Ground-state bootstrap of two coupled Kerr oscillators

Bosonic modes a and b have, with no cut-off on the number of quanta,
  H = a†²a² − 3a†a + b†²b² − 3b†b + (a†b† + ab).
Bound its lowest eigenvalue E₀ on both sides.

Bounds, including derived ones, are rounded outwards (lower ones down, upper ones up). Widths and growth factors come from the printed numbers, and keep two significant digits.

H conserves a†a − b†b. Means are taken in a ground state, averaged over all phase rotations that fix H, (a, b) → (b, a) and complex conjugation, so they are real. The equations of motion are
  [a, H] = 2a†a² − 3a + b†
  [b, H] = 2b†b² + a† − 3b
Stationarity, ⟨[O, H]⟩ = 0, gives
  O = ab: 2⟨a†a²b⟩ + 2⟨b†ab²⟩ + ⟨a†a⟩ − 6⟨ab⟩ + ⟨b†b⟩ + 1 = 0
No operator lowers the ground energy, so ⟨O†[H, O]⟩ ≥ 0:
  O = a: −2⟨a†²a²⟩ + 3⟨a†a⟩ − ⟨ab⟩ ≥ 0
  O = a†: 2⟨a†²a²⟩ + ⟨a†a⟩ + ⟨ab⟩ − 3 ≥ 0
  O = a†a: −⟨ab⟩ ≥ 0
  O = a†b: 2⟨a†²b†a²b⟩ − 2⟨a†b†²ab²⟩ − ⟨a†a²b⟩ + 4⟨a†b†ab⟩ + ⟨b†ab²⟩ − 2⟨b†²b²⟩ − 2⟨ab⟩ ≥ 0

For a short certificate, H equals −11.47 + Σ v†Gv, where the positive pivots of G's Gaussian elimination show that it is a sum of squares:
  v = (ab, b†b, a†a, a†b†, 1), G = [0.146, −0.1984, −0.234, −0.059, 1.24; −0.1984, 0.9716, −0.16675, 0.134, −2.06185; −0.234, −0.16675, 0.87, 0.096, −2.02875; −0.059, 0.134, 0.096, 0.0385, −0.5988; 1.24, −2.06185, −2.02875, −0.5988, 11.3747], pivots ≈ 0.15, 0.70, 0.16, 0.0012, 0.062
    v†Gv = 0.87a†²a² − 0.138(a†²b†a + a†a²b) − 0.059(a†²b†² + a²b²) − 0.149a†b†ab − 0.0644(a†b†²b + b†ab²) + 0.9716b†²b² − 3.149a†a + 0.8712(a†b† + ab) − 3.1136b†b + 11.4132
  v = (a², b†a, b†²), G = [0.13, 0.138, 0.059; 0.138, 0.149, 0.0644; 0.059, 0.0644, 0.0284], pivots ≈ 0.13, 0.0025, 3.7×10⁻⁴
    v†Gv = 0.13a†²a² + 0.138(a†²b†a + a†a²b) + 0.059(a†²b†² + a²b²) + 0.149a†b†ab + 0.0644(a†b†²b + b†ab²) + 0.0284b†²b² + 0.149a†a + 0.1288(a†b† + ab) + 0.1136b†b + 0.0568
So E₀ ≥ −11.47.

By themselves, squares O†O with O above degree 2 add nothing, since their leading terms can't cancel. They count in the rows that impose both ⟨O†O⟩ ≥ 0 and ⟨O†[H, O]⟩ ≥ 0. The table has the least and greatest ⟨H⟩ that the constraints allow, for all O up to a degree, from exactly checked semidefinite duals. The width between them is relative to 3.24, the best upper bound's gain over the best coherent state, whose energy is about −8.

constraints | free moments | lower | upper | width | seconds
squares only | 6 | −11.38 | none | — | 0.03
both, degree 2 | 8 | −11.37 | −4.22 | 2.2 | 0.07
both, degree 3 | 13 | −11.292 | −9.91 | 0.43 | 0.1
both, degree 4 | 19 | −11.24475 | −10.96 | 0.088 | 0.3
both, degree 5 | 26 | −11.24456265 | −11.24424 | 1.0×10⁻⁴ | 0.6

A trial state with 30 oscillator states a mode gives E₀ ≤ −11.24456264. With constraints left out at degree 5, and a looser tolerance that alone can cost up to 4×10⁻⁸, each bound's distance from the opposite end of the best interval, [−11.24456265, −11.24456264], grows by the factor in brackets:

restriction | lower | upper
O above degree 2 only annihilates | −11.303 (×5.8×10⁶) | −4.75 (×20000)
O above degree 2 has at most one creation operator | −11.258 (×1.3×10⁶) | −9.14 (×6500)
no O above degree 2 mixes modes | −11.264 (×1.9×10⁶) | −8.88 (×7300)
⟨O†[H, O]⟩ ≥ 0 only to degree 4, stationarity kept | −11.24456267 (×3.0) | −11.06 (×570)
⟨O†O⟩ only to degree 4 | −11.24456272 (×8.0) | −11.12 (×390)

With ⟨H⟩ at most the trial state's energy, the constraints bound other means, beside uncertified values.

mean of | certified at degree 5 | an optimum with squares only
a†a | [2.39170, 2.39171] | 2.40
a†²a² | [3.85842, 3.85843] | 3.81
a†b† + ab | [−4.61117, −4.61116] | −4.58
a†b†ab | [6.25013, 6.25014] | 6.22

The best coherent state, rounded to a = −1.4 and b = 1.4, gives E₀ ≤ −7.996. On the Fock states |1, 1⟩, |2, 2⟩, |3, 3⟩, |4, 4⟩, |5, 5⟩,
  H = [−6, 2, 0, 0, 0; 2, −8, 3, 0, 0; 0, 3, −6, 4, 0; 0, 0, 4, 0, 5; 0, 0, 0, 5, 10],
and the vector (−0.38, 1, −0.82, 0.33, −0.08) gives E₀ ≤ −11.234. The ratio ⟨a†²a²⟩/⟨a†a⟩² is in [0.6745, 0.6746], so the number distribution is narrower than Poisson's. The covariance of a†a and b†b is positive, in [0.52985, 0.52992].